Weighted clusters for the spin-1/2 Heisenberg model on a six-coordinated tetragonal net, J = (1, 1)

Spins 1/2 sit on an infinite six-coordinated tetragonal net. Its 3D cell has four sites (A1 to A4), and A2(−1,1,0) is A2 shifted by (−1,1,0) cells. Each cell's twelve bonds form two symmetry classes:
class 1, J₁ = 1: A1–A2, A1–A2(−1,1,0), A1–A4(1,0,1), A1–A4(0,−1,1), A2–A3(1,0,0), A2–A3(0,−1,0), A3–A4, A3–A4(1,−1,0) (making separate nets)
class 2, J₂ = 1: A1–A2(0,1,0), A1–A4(0,0,1), A2–A3, A3–A4(0,−1,0) (making chains)
H = Σ J Sᵢ·Sⱼ counts each bond once, with ħ = 1. Bound the ground-state energy per site, e.

Bounds are rounded outwards (lower ones down, upper ones up), and a tiny safety margin can shift even round values. Gaps and percentages come from the printed numbers.

Let c₁, c₂ be the means of ⟨S·S⟩ over each class. Then e = 2c₁ + c₂. Adding angular momenta shows 4c₁ + 2c₂ ≥ −2 on a six-arm star (A1, A2, A2(0,1,0), A4(0,0,1), A2(−1,1,0), A4(1,0,1), A4(0,−1,1)). Multiplying by 0.5 gives e ≥ −1.0000.

Any state bounds e from above. These repeat a unit along the given cell vectors, perhaps with commuting or disjoint gates on top, so that interval arithmetic can evaluate them on the infinite lattice.
optimized unit | repeated by | e ≤
four unentangled spins | (1,0,0) (0,1,0) (0,0,1) | −0.75 + 10⁻⁶
four spins with 12 commuting gates exp(−iθSᶻSᶻ), one a bond, in local axes | (1,0,0) (0,1,0) (0,0,1) | −0.8848
one 16-site cluster | (2,0,0) (1,−2,0) (0,0,1) | −0.8306
one 16-site cluster joined by four 4-site gates | (2,0,0) (1,−2,0) (0,0,1) | −0.8669

For Anderson's cluster bound, spread one cell's total couplings, 8 for c₁ and 4 for c₂, over the matching terms in a cluster, to make an operator W. Averaged over its symmetry copies, ⟨W⟩ = 4e in the ground state, so e ≥ λ/4 for its lowest eigenvalue λ. The weights can be tuned, and other terms added with weights that cancel over equivalent places, since neither changes that average. These are five of 46 clusters tried with tuned weights, each the best trade-off of bound and simplicity in its size range, except V, picked as a weaker contrast:
I, A1 with four of its six neighbours: A1, A2(0,1,0), A4(0,0,1), A2(−1,1,0), A4(1,0,1)
II, A1 with its six neighbours and one further site: A1, A2(0,1,0), A4(0,0,1), A1(0,1,0), A2(−1,1,0), A4(1,0,1), A2, A4(0,−1,1)
III, A1 with its six neighbours and four further sites: A1, A2(0,1,0), A4(0,0,1), A1(0,1,0), A2, A4(0,−1,1), A1(0,−1,0), A2(−1,1,0), A4(1,0,1), A1(1,−1,0), A1(−1,−1,0)
IV, a square with eight of its 16 neighbours and one further site: A1, A2, A1(0,−1,0), A4(0,−1,1), A2(0,1,0), A4(0,0,1), A1(0,1,0), A3, A3(0,0,1), A2(−1,0,0), A4(1,−1,1), A2(−1,1,0), A4(1,0,1)
V, a square with eight of its 16 neighbours and one further site: A1, A2, A1(0,−1,0), A4(0,−1,1), A2(0,1,0), A4(0,0,1), A1(0,1,0), A3, A3(0,0,1), A2(−1,0,0), A4(1,−1,1), A1(1,−1,0), A1(−1,−1,0)

The table has certified lower bounds on e, with the number of free weights in brackets. The gap is from a row's best bound to the best trial state's energy, relative to that energy's magnitude, 0.8848.
cluster | sites | bonds by class | equal weights | tuned weights | added pair terms | added four-site terms | gap | seconds
I | 5 | 2+2 | −1.1754 | none free | none free | none free | 33% | <0.1
II | 8 | 6+2 | −1.0797 | −1.0001 (2) | −1.0001 (4) | none free | 13% | 0.1
III | 11 | 8+4 | −1.1666 | −1.0001 (4) | −1.0001 (12) | −1.0001 (17) | 13% | 0.4
IV | 13 | 12+6 | −1.0943 | −0.9986 (7) | −0.9756 (22) | not run | 10% | 4
V | 13 | 12+8 | −1.1277 | −1.1027 (8) | −1.0931 (21) | not run | 24% | 2
On IV, tuned weights close 46% of the gap from −1.0943 and added pair terms 11%. The 11 sites of III beat the 13 of V by 0.093.

Number the sites of II from 1 to 8. Each row's terms share its weight evenly.
for | terms | equal weight | mean in a ground state of that W | tuned weight
c₁ | 1–5, 1–6 | 8/3 | −0.300 | 4
c₁ | 1–7, 1–8 | 8/3 | −0.300 | 4
c₁ | 2–4, 3–4 | 8/3 | −0.481 | 0
c₂ | 1–2, 1–3 | 4 | −0.359 | 4
Equal weights let c₁ be −0.481 on 2–4 but −0.300 on the equivalent 1–5. Tuning gives these two terms the weights 0 and 2.0, and both means become −0.333 in a mixture of the tuned W's lowest states. For total Sᶻ = 1, 2, 3, 4, W's lowest levels are −4.0000, −4.0000, −4.0000, 3.0000, and no other sector goes below the least of them. With these rounded weights, interval Cholesky factorization proves W ≥ −4.0001, so e ≥ −1.0001.

The best lower bound is the table's entry for IV with added pair terms, whose certificate isn't printed. So −0.9756 ≤ e ≤ −0.8848, which is 0.1348 to 0.2256 below the unentangled state's −0.75. Quantum Monte Carlo on 1024 sites at temperature 1/40 gives an uncertified −0.9001 ± 0.0002, 83% of the way from the lower bound to the upper.
uncertified mean | optimum of cluster IV | best trial state | difference × coefficient in e
c₁ | −0.3264 | −0.2949 | 0.0630
c₂ | −0.3227 | −0.2949 | 0.0278
The last column adds up to 0.0908, which is cluster IV's gap.

Retuning cluster IV, without added terms, at other values of J₂ gives these bounds, beside its uncertified means:
J₂ | e ≥ | c₁ | c₂
0.25 | −0.7923 | −0.37 | −0.20
0.5 | −0.8505 | −0.36 | −0.26
0.75 | −0.9204 | −0.35 | −0.30
1.25 | −1.0834 | −0.32 | −0.35
1.5 | −1.1736 | −0.31 | −0.37
2 | −1.3663 | −0.28 | −0.40
Used as a trial state at another J₂, the original ground state has energy e + (c₂)(J₂ − 1), which can't be below that row's bound. Since e ≤ −0.8848, J₂ = 2 gives c₂ ≥ (−1.3663 + 0.8848)/1 ≥ −0.482 and J₂ = 0.25 gives c₂ ≤ (−0.7923 + 0.8848)/(−0.75) ≤ −0.123.